A sum of squares for the Hubbard model on an infinite decorated chain of three sites per cell

The operator cᵢσ removes an electron of spin σ, with nᵢσ = c†ᵢσcᵢσ and nᵢ = nᵢ↑ + nᵢ↓. Summing over both spins, over sites 1, 2 and 3 and over the bonds 1–2, 1–3, 1–4, 2–3, h = −Σ t(c†ᵢσcⱼσ + h.c.) + Σ U nᵢ↑nᵢ↓ + Σ ε nᵢ. The number of particles is free. H is the sum of h over all shifts of the site numbers by multiples of 3. Enclose the ground-state energy per cell, e₀, for
  (a) t = 2 on 2–3 and 1 elsewhere; U = 1; ε = 0
  (b) t = −2 on 1–4 and 2 elsewhere; U = 1; ε = 0

Bounds are rounded outwards (lower ones down, upper ones up). Percentages come from the rounded numbers as printed.

(a) The aim is to write the energy as a constant plus squares A†A, whose means cannot be negative. H is unchanged by complex conjugation, ↑ ↔ ↓ and shifts. Average the ground state over the group that these generate, and write ≃ between operators that then have equal means. Then h ≃ −4c†₁↑c₂↑ − 4c†₁↑c₃↑ − 4c†₁↑c₄↑ − 8c†₂↑c₃↑ + n₁↑n₁↓ + n₂↑n₂↓ + n₃↑n₃↓. Take
  A₁ = 9c₁↑ − 7c₄↑ + 3c₅↑ + 3c₆↑
    A₁†A₁ = 81n₁↑ + 49n₄↑ + 9n₅↑ + 9n₆↑ − (63c†₁↑c₄↑ − 27c†₁↑c₅↑ − 27c†₁↑c₆↑ + 21c†₄↑c₅↑ + 21c†₄↑c₆↑ − 9c†₅↑c₆↑ + h.c.) ≃ 130n₁↑ + 9n₂↑ + 9n₃↑ − 42c†₁↑c₂↑ − 42c†₁↑c₃↑ − 126c†₁↑c₄↑ + 54c†₁↑c₅↑ + 54c†₁↑c₆↑ + 18c†₂↑c₃↑
  A₂ = 3c†₁↑ + 11c†₄↑ + 9c†₅↑ + 9c†₆↑
    A₂†A₂ = 292 − 9n₁↑ − 121n₄↑ − 81n₅↑ − 81n₆↑ − (33c†₁↑c₄↑ + 27c†₁↑c₅↑ + 27c†₁↑c₆↑ + 99c†₄↑c₅↑ + 99c†₄↑c₆↑ + 81c†₅↑c₆↑ + h.c.) ≃ 292 − 130n₁↑ − 81n₂↑ − 81n₃↑ − 198c†₁↑c₂↑ − 198c†₁↑c₃↑ − 66c†₁↑c₄↑ − 54c†₁↑c₅↑ − 54c†₁↑c₆↑ − 162c†₂↑c₃↑
  A₃ = 2 − n₂↑ − n₃↑ − c†₂↓c₃↓ − c†₃↓c₂↓ (a G condition, as squares of one-body operators are called)
    A₃² = 4 − 3n₂↑ + n₂↓ − 3n₃↑ + n₃↓ + 2n₂↑n₃↑ − 2n₂↓n₃↓ − (4c†₂↓c₃↓ − 2n₂↑c†₂↓c₃↓ − 2n₃↑c†₂↓c₃↓ + h.c.) ≃ 4 − 2n₂↑ − 2n₃↑ − 8c†₂↑c₃↑ + 4n₂↑c†₂↓c₃↓ + 4n₃↑c†₂↓c₃↓
  A₄ = 2n₂↑ − 2n₃↑ − 2c†₂↑c₃↑ + 2c†₃↑c₂↑ + n₂↑n₂↓ − n₃↑n₃↓
    A₄†A₄ = 8n₂↑ + 8n₃↑ + 5n₂↑n₂↓ − 16n₂↑n₃↑ + 5n₃↑n₃↓ − 4n₂↑n₂↓n₃↑ − 4n₂↑n₃↑n₃↓ − 2n₂↑n₂↓n₃↑n₃↓ − (8c†₂↑c₃↑ + 2n₂↓c†₂↑c₃↑ + 2n₃↓c†₂↑c₃↑ + h.c.) ≃ 8n₂↑ + 8n₃↑ − 16c†₂↑c₃↑ + 5n₂↑n₂↓ − 16n₂↑n₃↑ + 5n₃↑n₃↓ − 4n₂↑c†₂↓c₃↓ − 4n₃↑c†₂↓c₃↓ − 4n₂↑n₂↓n₃↑ − 4n₂↑n₃↑n₃↓ − 2n₂↑n₂↓n₃↑n₃↓
Let W = A₁†A₁ + A₂†A₂ + 12A₃² + 12A₄†A₄, and compare it with the energy term by term:
operator | coefficient in W | in 60h
c†₁↑c₂↑ | −42 − 198 = −240 | −240
c†₁↑c₃↑ | −42 − 198 = −240 | −240
c†₁↑c₄↑ | −126 − 66 = −192 | −240
c†₂↑c₃↑ | 18 − 162 + 12·(−8) + 12·(−16) = −432 | −480
n₁↑n₁↓ | 0 | 60
n₂↑n₂↓ | 12·5 = 60 | 60
n₃↑n₃↓ | 12·5 = 60 | 60
n₁↑ | 130 − 130 = 0 | 0
c†₁↑c₅↑ | 54 − 54 = 0 | 0
c†₁↑c₆↑ | 54 − 54 = 0 | 0
n₂↑ | 9 − 81 + 12·(−2) + 12·8 = 0 | 0
n₃↑ | 9 − 81 + 12·(−2) + 12·8 = 0 | 0
n₂↑c†₂↓c₃↓ | 12·4 + 12·(−4) = 0 | 0
n₃↑c†₂↓c₃↓ | 12·4 + 12·(−4) = 0 | 0
n₂↑n₃↑ | 12·(−16) = −192 | 0
n₂↑n₃↑n₃↓ | 12·(−4) = −48 | 0
n₂↑n₂↓n₃↑ | 12·(−4) = −48 | 0
n₂↑n₂↓n₃↑n₃↓ | 12·(−2) = −24 | 0
1 | 292 + 12·4 = 340 | 0
So 60h ≃ W − 340 − 48c†₁↑c₄↑ − 48c†₂↑c₃↑ + 60n₁↑n₁↓ + 192n₂↑n₃↑ + 48n₂↑n₂↓n₃↑ + 48n₂↑n₃↑n₃↓ + 24n₂↑n₂↓n₃↑n₃↓. As ⟨W⟩ ≥ 0 and products of n's have means in [0, 1] and the other terms in [−½, ½], e₀ ≥ (−340 − 24 − 24)/60 = −97/15 ≥ −6.4667.

For an upper bound, take the state (unnormalized; a ket lists its sites' occupations 0, ↑, ↓ or 2, and its own creation operators stand in the order of those sites, ↑ before ↓), repeated every three sites:
  3|200⟩ + 5|↑↓0⟩ + 5|↑0↓⟩ − 5|↓↑0⟩ − 5|↓0↑⟩ + 6|020⟩ + 7|0↑↓⟩ − 7|0↓↑⟩ + 6|002⟩ on sites 1, 2 and 3, with ⟨c†₁↑c₂↑⟩ = ⟨c†₁↓c₂↓⟩ = ⟨c†₁↑c₃↑⟩ = ⟨c†₁↓c₃↓⟩ = 80/279, ⟨c†₂↑c₃↑⟩ = ⟨c†₂↓c₃↓⟩ = 109/279, ⟨n₁↑n₁↓⟩ = 1/31, ⟨n₂↑n₂↓⟩ = ⟨n₃↑n₃↓⟩ = 4/31
The blocks are created one after another. Between two of them, hopping has mean 0, and densities are independent. This gives −8·(80/279) − 8·(109/279) = −168/31 from the hopping and 1/31 + 2·(4/31) = 9/31 from the interaction. So ⟨h⟩ = −159/31 ≤ −5.1290.

Hence −6.4667 ≤ e₀ ≤ −5.1290, a gap of 25% of the energy that the trial state gains by hopping (5.419). A ring of 6 sites gives −5.737 (uncertified).

(b) Average as before. Then h ≃ −8c†₁↑c₂↑ − 8c†₁↑c₃↑ + 8c†₁↑c₄↑ − 8c†₂↑c₃↑ + n₁↑n₁↓ + n₂↑n₂↓ + n₃↑n₃↓. Take
  A₁ = 9c₁↑ + 10c₄↑ − 4c₅↑ − 4c₆↑
    A₁†A₁ = 81n₁↑ + 100n₄↑ + 16n₅↑ + 16n₆↑ + (90c†₁↑c₄↑ − 36c†₁↑c₅↑ − 36c†₁↑c₆↑ − 40c†₄↑c₅↑ − 40c†₄↑c₆↑ + 16c†₅↑c₆↑ + h.c.) ≃ 181n₁↑ + 16n₂↑ + 16n₃↑ − 80c†₁↑c₂↑ − 80c†₁↑c₃↑ + 180c†₁↑c₄↑ − 72c†₁↑c₅↑ − 72c†₁↑c₆↑ + 32c†₂↑c₃↑
  A₂ = 3c†₁↑ − 10c†₄↑ − 8c†₅↑ − 8c†₆↑
    A₂†A₂ = 237 − 9n₁↑ − 100n₄↑ − 64n₅↑ − 64n₆↑ + (30c†₁↑c₄↑ + 24c†₁↑c₅↑ + 24c†₁↑c₆↑ − 80c†₄↑c₅↑ − 80c†₄↑c₆↑ − 64c†₅↑c₆↑ + h.c.) ≃ 237 − 109n₁↑ − 64n₂↑ − 64n₃↑ − 160c†₁↑c₂↑ − 160c†₁↑c₃↑ + 60c†₁↑c₄↑ + 48c†₁↑c₅↑ + 48c†₁↑c₆↑ − 128c†₂↑c₃↑
  A₃ = c†₁↑ − c†₄↑
    A₃†A₃ = 2 − n₁↑ − n₄↑ + (c†₁↑c₄↑ + h.c.) ≃ 2 − 2n₁↑ + 2c†₁↑c₄↑
  A₄ = n₃↓ − c†₃↓c₂↓ (a G condition)
    A₄†A₄ = n₂↓ + n₃↓ − n₂↓n₃↓ − (c†₂↓c₃↓ + h.c.) ≃ n₂↑ + n₃↑ − 2c†₂↑c₃↑ − n₂↑n₃↑
Let W = 2A₁†A₁ + 3A₂†A₂ + 18A₃†A₃ + 160A₄†A₄:
operator | in W | in 80h
c†₁↑c₂↑ | 2·(−80) + 3·(−160) = −640 | −640
c†₁↑c₃↑ | 2·(−80) + 3·(−160) = −640 | −640
c†₁↑c₄↑ | 2·180 + 3·60 + 18·2 = 576 | 640
c†₂↑c₃↑ | 2·32 + 3·(−128) + 160·(−2) = −640 | −640
n₁↑n₁↓ | 0 | 80
n₂↑n₂↓ | 0 | 80
n₃↑n₃↓ | 0 | 80
n₁↑ | 2·181 + 3·(−109) + 18·(−2) = −1 | 0
c†₁↑c₅↑ | 2·(−72) + 3·48 = 0 | 0
c†₁↑c₆↑ | 2·(−72) + 3·48 = 0 | 0
n₂↑ | 2·16 + 3·(−64) + 160 = 0 | 0
n₃↑ | 2·16 + 3·(−64) + 160 = 0 | 0
n₂↑n₃↑ | 160·(−1) = −160 | 0
1 | 3·237 + 18·2 = 747 | 0
So 80h ≃ W − 747 + n₁↑ + 64c†₁↑c₄↑ + 80n₁↑n₁↓ + 80n₂↑n₂↓ + 160n₂↑n₃↑ + 80n₃↑n₃↓. Thus e₀ ≥ (−747 − 32)/80 = −9.7375.

For an upper bound, take the state, repeated every three sites:
  |200⟩ + |↑↓0⟩ + |↑0↓⟩ − |↓↑0⟩ − |↓0↑⟩ + |020⟩ + |0↑↓⟩ − |0↓↑⟩ + |002⟩ on sites 1, 2 and 3, with ⟨c†₁↑c₂↑⟩ = ⟨c†₁↓c₂↓⟩ = ⟨c†₁↑c₃↑⟩ = ⟨c†₁↓c₃↓⟩ = ⟨c†₂↑c₃↑⟩ = ⟨c†₂↓c₃↓⟩ = 1/3, ⟨n₁↑n₁↓⟩ = ⟨n₂↑n₂↓⟩ = ⟨n₃↑n₃↓⟩ = 1/9
This gives −24·(1/3) = −8 from the hopping and 3·(1/9) = 1/3 from the interaction. So ⟨h⟩ = −23/3 ≤ −7.6666.

Hence −9.7375 ≤ e₀ ≤ −7.6666, a gap of 26% of the energy that the trial state gains by hopping (8). A ring of 6 sites gives −8.798.